The saturation field of the spin-(½, 1) Heisenberg chain with four-spin exchange

Each cell n ∈ ℤ has spins aₙ and bₙ of lengths ½ and 1 (ħ = 1), and

H = H₀ − h Sᶻ_total, with H₀ = Σₙ [aₙ·bₙ + bₙ·aₙ₊₁ − 0.5 [(aₙ·bₙ)(aₙ₊₁·bₙ₊₁) + (bₙ·aₙ₊₁)(bₙ₊₁·aₙ₊₂)]].

Bracket h_sat, the least h at which the polarized state is a ground state.

Bounds and percentage ranges are rounded outwards (lower ends down, upper ends up). Excesses come from the printed numbers.

The polarized state has ⟨H₀⟩ = 2 × 1/2 − 2 × 0.5 × 1/4 = 0.75 per cell. A magnon (one spin lowered by a step) of momentum k costs an eigenvalue of h + T, where the Hermitian matrix T has

T_aa = −1, T_bb = −0.5, T_ab = 0.25√2 (1 + e^(−ik)).

With u = cos k, det(h + T) = h² − 1.5h − 0.25u + 0.25. This is h(h − 1.5) at k = 0 and (h − 1)(h − 0.5) at k = π. Over all k, the largest root in h occurs at k = 0. Below it a magnon lowers the energy, so h_sat ≥ h₁ = 1.5, where det(h + T) = −0.25(u − 1).

N magnons that change H₀ by E prove h_sat ≥ −E/N. A site named twice is lowered twice. On Bloch sums of the magnon pairs a₁a₂, a₁b₂, b₁b₂ and b₁a₃ with momentum 0, H₀ changes by [[−3, 0.5√2, −0.5, 0.5√2], [0.5√2, −1.75, 0.375√2, 0], [−0.5, 0.375√2, −1.25, 0.375√2], [0.5√2, 0, 0.375√2, −1.75]], with lowest level at most −3.8112, so h_sat ≥ 1.9056, above h₁. Each row below limits the span from the first magnon to the last, in sites ordered a₁, b₁, a₂, …, which cramps the larger N.

N | greatest span | states | momentum | mean span | h_sat ≥ | above h₁?
2 | 48 | 97 | 0 | 2.1 | 2.1597 | yes
3 | 24 | 600 | 0 | 4.2 | 2.3394 | yes
4 | 12 | 644 | 0 | 6.3 | 2.4413 | yes
5 | 8 | 404 | 0 | 7.7 | 2.3778 | yes
6 | 6 | 144 | 0 | 5.5 | 1.4404 | no

The four magnons favour a₁a₂a₃a₄ (35%), a₁a₂a₃b₄ (6.9%) and b₁a₃a₄a₅ (6.9%), with the rest spread over other configurations. A matrix-product state of bond dimension 16 has ⟨H₀⟩ ≤ −2.02381 and ⟨Sᶻ⟩ ≥ 0.49999 per cell, which gives h_sat ≥ (0.75 + 2.02381)/(1.5 − 0.49999) ≥ 2.7737.

From above, H is the sum of the translates of

K = (1/2) (a₁·b₁ + a₂·b₂ + b₁·a₂ + b₂·a₃) − (1/2) [(a₁·b₁)(a₂·b₂) + (b₁·a₂)(b₂·a₃)] − h[(1/3) (aᶻ₁ + aᶻ₂ + aᶻ₃) + (1/2) (bᶻ₁ + bᶻ₂)],

whose polarized state lies below all its states with 1, 2, 3 and 4 magnons beyond h ≈ 1.826, 2.931, 2.821 and 1.780 respectively (no larger number needs more than the highest of these), so h_sat ≤ 2.931. Longer runs of sites, and added terms that cancel between translates, give these upper bounds:

best cluster tried of each length | equal shares | best terms added | excess over 2.7737 | time
a₁…a₃ | 2.931 | 2.807 | 1.2% | 0.1 s
a₁…b₃ | 3.483 | 2.802 | 1.0% | 0.2 s
a₁…a₄ | 2.955 | 2.7807 | 0.25% | 0.7 s

So 2.7737 ≤ h_sat ≤ 2.7807, which exceeds h₁ by 84.9 to 85.4%. The lower bound comes from the matrix-product state, and the upper from the row a₁…a₄, by separate certificates that are not printed.